Lattice gas on the bcc lattice, with a hard core, V₂ and V₄

The infinite bcc lattice consists of the integer points (x, y, z) with all three coordinates even or all odd, with metric R² = x² + y² + z². Each site has an occupation n = 0 or 1, and H = Σ V nᵢnⱼ, counting each pair once, with couplings labelled by symmetry class. No two particles may form a pair of class 1.

class | R² | example | pairs per site
1 | 3 | (0,0,0) to (1,1,1) | 4
2 | 4 | (0,0,0) to (2,0,0) | 3
4 | 11 | (0,0,0) to (3,1,1) | 12

Bound the least energy per site E₀ at each density θ from 0 to close packing, for (V₂, V₄) = (10, −1) and (5, −1).

With spatial averages θ = ⟨n⟩ and P = ⟨nᵢnⱼ⟩, the energy per site is E = 3V₂P₂ + 12V₄P₄. An inequality that holds in every state of a small cluster can be averaged over all the cluster's symmetry images. That makes it a linear constraint on these moments in any configuration, periodic or not. Below, a, b, c, … are the values on a cluster's sites, in order, and brackets give the classes of their pairs. Coexisting domains of two structures attain the chord between their points (θ, E). Kanamori's method proves a chord to be E₀ by writing E minus the chord as a sum of nonnegative terms.

For (10, −1), E = 30P₂ − 12P₄. A search of periodic cells suggests these structures, with moments (θ, P₂, P₄):
I: the empty lattice; (0, 0, 0); E = 0
II: particles only at (0,0,0), (−2,2,0), (3,1,1), (−2,0,2), (0,2,2), (1,−1,3), with periods (4,4,0), (4,0,4), (0,4,4) (32-site cell, space group Fd-3m); (3/16, 0, 1/16); E = −3/4
III: particles only where x + y + z ≡ 0 mod 4 (4-site cell, D0₃ order); (1/4, 0, 0); E = 0
IV: particles only where x ≡ 0 mod 2 (2-site cell, B2 order); (1/2, 1/2, 0); E = 15

On the 20-site cluster a (−1,1,−1), b (1,1,−1), c (−2,0,0), d (0,0,0), e (2,0,0), f (−2,2,0), g (0,2,0), k (2,2,0), l (−1,−1,1), m (1,−1,1), o (−1,3,1), p (1,3,1), r (−2,0,2), s (0,0,2), t (2,0,2), u (−2,2,2), v (0,2,2), w (2,2,2), β (−1,1,3), γ (1,1,3), add these lines, whose means follow the arrows:
  4(c + d + e + f + g + k + r + s + t + u + v + w) + a + b + l + m + o + p + β + γ → 56θ
  6(cd + de + dg + ds + fg + gk + gv + rs + st + sv + uv + vw) + 4(ab + lm + op + βγ) + cf + cr + ek + et + fu + kw + ru + tw → 96P₂
  −5(ar + as + au + av + bs + bt + bv + bw + co + cβ + do + dp + dβ + dγ + ep + eγ + fl + fβ + gl + gm + gβ + gγ + km + kγ + lu + lv + mv + mw + or + os + ps + pt) → −160P₄
  4(al + ao + bm + bp + lβ + mγ + oβ + pγ) + cg + cs + df + dk + dr + dt + eg + es + fv + gu + gw + kv + rv + su + sw + tv − 8(cu + dv + ew + fr + gs + kt) → 0, in a further class 3, with R² = 8
  4(am + ap + bl + bo + lγ + mβ + oγ + pβ) − 4(cv + du + dw + ev + fs + gr + gt + ks) → 0, in a further class 5, with R² = 12
Over 8,305 allowed states the least sum is 0, so L₁ = 7θ + 12P₂ − 20P₄ ≥ 0.
On a cluster of 22 sites, optimized weights (not listed), checked on all 10,065 allowed states, give L₂ = 1 + 8θ + 29P₂ − 40P₄ ≥ 0.
Chord I–II is not proved: E − (−4θ − 1/30) = (8/15)L₁ + (1/30)L₂ + (679/30)P₂ ≥ 0 falls 1/30 short, at moments (1/6, 0, 7/120) for which no structure was found.
On the 7-site cluster a (1,1,−1), b (0,0,0), c (2,0,0), d (0,2,0), e (2,2,0), f (−1,1,1), g (1,1,1), add:
  2f − (a + b + c + d + e + g) → −4θ
  3ce + ag + bc + bd + de → 7P₂
  −2(cf + ef) → −4P₄
  be + cd − 2af → 0, in class 3
Over 26 allowed states the least sum is −1, so L₃ = 1 − 4θ + 7P₂ − 4P₄ ≥ 0.
Chord II–III is exact, as E − (12θ − 3) = 3L₃ + 9P₂ ≥ 0.
On a (1,1,−1), b (0,0,0), c (2,0,0), d (0,2,0), e (−1,1,1), f (1,1,1) [ab, ac, ad, be, bf, cf, de, df excluded; af, bd in class 2; ce in 4], L₄ = ⟨e(1−a)(1−c)(1−f) + (1−a)(1−b)(1−d)(1−e)(1−f)⟩ = 1 − 4θ + 2P₂ − P₄ ≥ 0.
Chord III–IV is exact, as E − (60θ − 15) = 15L₄ + 3P₄ ≥ 0.
On (0,0,0), (1,1,1) [excluded], L₅ = ⟨(1−a)(1−b)⟩ = 1 − 2θ ≥ 0.
Also 1/2 − θ = (1/2)L₅, so IV is close-packed.

So at chemical potential μ the ground state has θ = 1/4 for 12 < μ < 60. This leaves out the structures next to an unproved chord. A linear program at fixed θ also bounds E₀, starting from the range that the one-site moment leaves each term alone (Fréchet's inequalities). The table gives its bound at the θ of II, III and IV as larger clusters are admitted, and the worst gap there, relative to |E| = 15 of IV.

θ | 3/16 | 1/4 | 1/2 | gap
each term alone (Fréchet) | −9/4 | −3 | −6 | 140%
plus L on ≤ 2 sites | −9/4 | −3 | −6 | 140%
plus L on ≤ 6 sites | −9/4 | 0 | 15 | 10%
plus L on ≤ 7 sites | −3/4 | 0 | 15 | 0
plus L on ≤ 20 sites | −3/4 | 0 | 15 | 0
plus L on ≤ 22 sites | −3/4 | 0 | 15 | 0

For (5, −1), E = 15P₂ − 12P₄. The candidates are:
I: θ = 0, E = 0
II: θ = 3/16, E = −3/4
III: θ = 1/4, E = 0
V: particles only where z ≡ 0 mod 3 (3-site cell, C11b order); (1/3, 2/9, 1/9); E = 2
IV: θ = 1/2, E = 15/2

Chord I–II is not proved: E − (−4θ − 1/30) = (8/15)L₁ + (1/30)L₂ + (229/30)P₂ ≥ 0 falls 1/30 short, at moments (1/6, 0, 7/120) for which no structure was found.
On a (−1,1,−1), b (1,1,−1), c (0,0,0), d (2,0,0), e (0,2,0), f (2,2,0), g (−1,1,1), k (1,1,1), add:
  −2(b + c + e + k) → −8θ
  3(ag + df) + 2(bk + ce) → 10P₂
  −2(ad + af + dg + fg) → −8P₄
Over 40 allowed states the least sum is −2, so L₆ = 1 − 4θ + 5P₂ − 4P₄ ≥ 0.
Chord II–III is exact, as E − (12θ − 3) = 3L₆ ≥ 0.
On a (1,−1,−1), b (1,1,−1), c (0,−2,0), d (2,−2,0), e (0,0,0), f (2,0,0), g (0,2,0), k (2,2,0), l (−1,−1,1), m (1,−1,1), o (3,−1,1), p (−1,1,1), r (1,1,1), s (3,1,1), t (0,0,2), u (2,0,2), add:
  −6(a + b + e + f + m + r + t + u) → −48θ
  6(am + br + et + fu) + ce + df + eg + fk + lm + mo + pr + rs → 32P₂
  3(at + au + bt + bu) − (ag + ak + bc + bd + lu + ot + pu + st) − 2(co + cp + cr + dl + dr + ds + eo + es + fl + fp + gl + gm + gs + km + ko + kp) → −28P₄
  al + ao + bp + bs + ct + du + gt + ku − (cf + de + ek + fg + lr + mp + ms + or) → 0, in class 3
Over 866 allowed states the least sum is −12, so L₇ = 3 − 12θ + 8P₂ − 7P₄ ≥ 0.
Chord III–V is exact, as E − (24θ − 6) = (3/2)L₄ + (3/2)L₇ ≥ 0.
On (−2,0,0), (0,0,0), (1,1,1) [bc excluded; ab in 2; ac in 4], the integer N = b+c−a has ⟨N⟩ = θ and ⟨N²⟩ = 3θ − 2P₂ − 2P₄, so N(N−1) ≥ 0 gives L₈ = θ − P₂ − P₄ ≥ 0.
Chord V–IV is exact, as E − (33θ − 9) = 9L₄ + 3L₈ ≥ 0.
So θ = 1/4 for 12 < μ < 24 and θ = 1/3 for 24 < μ < 33. This leaves out the structures next to an unproved chord. At θ = 1/2 the linear program's bound, with Fréchet's inequalities always kept, drops from 15/2 to 45/8 without L₄. No other single L matters there.

The searches whose results were kept took 4 s.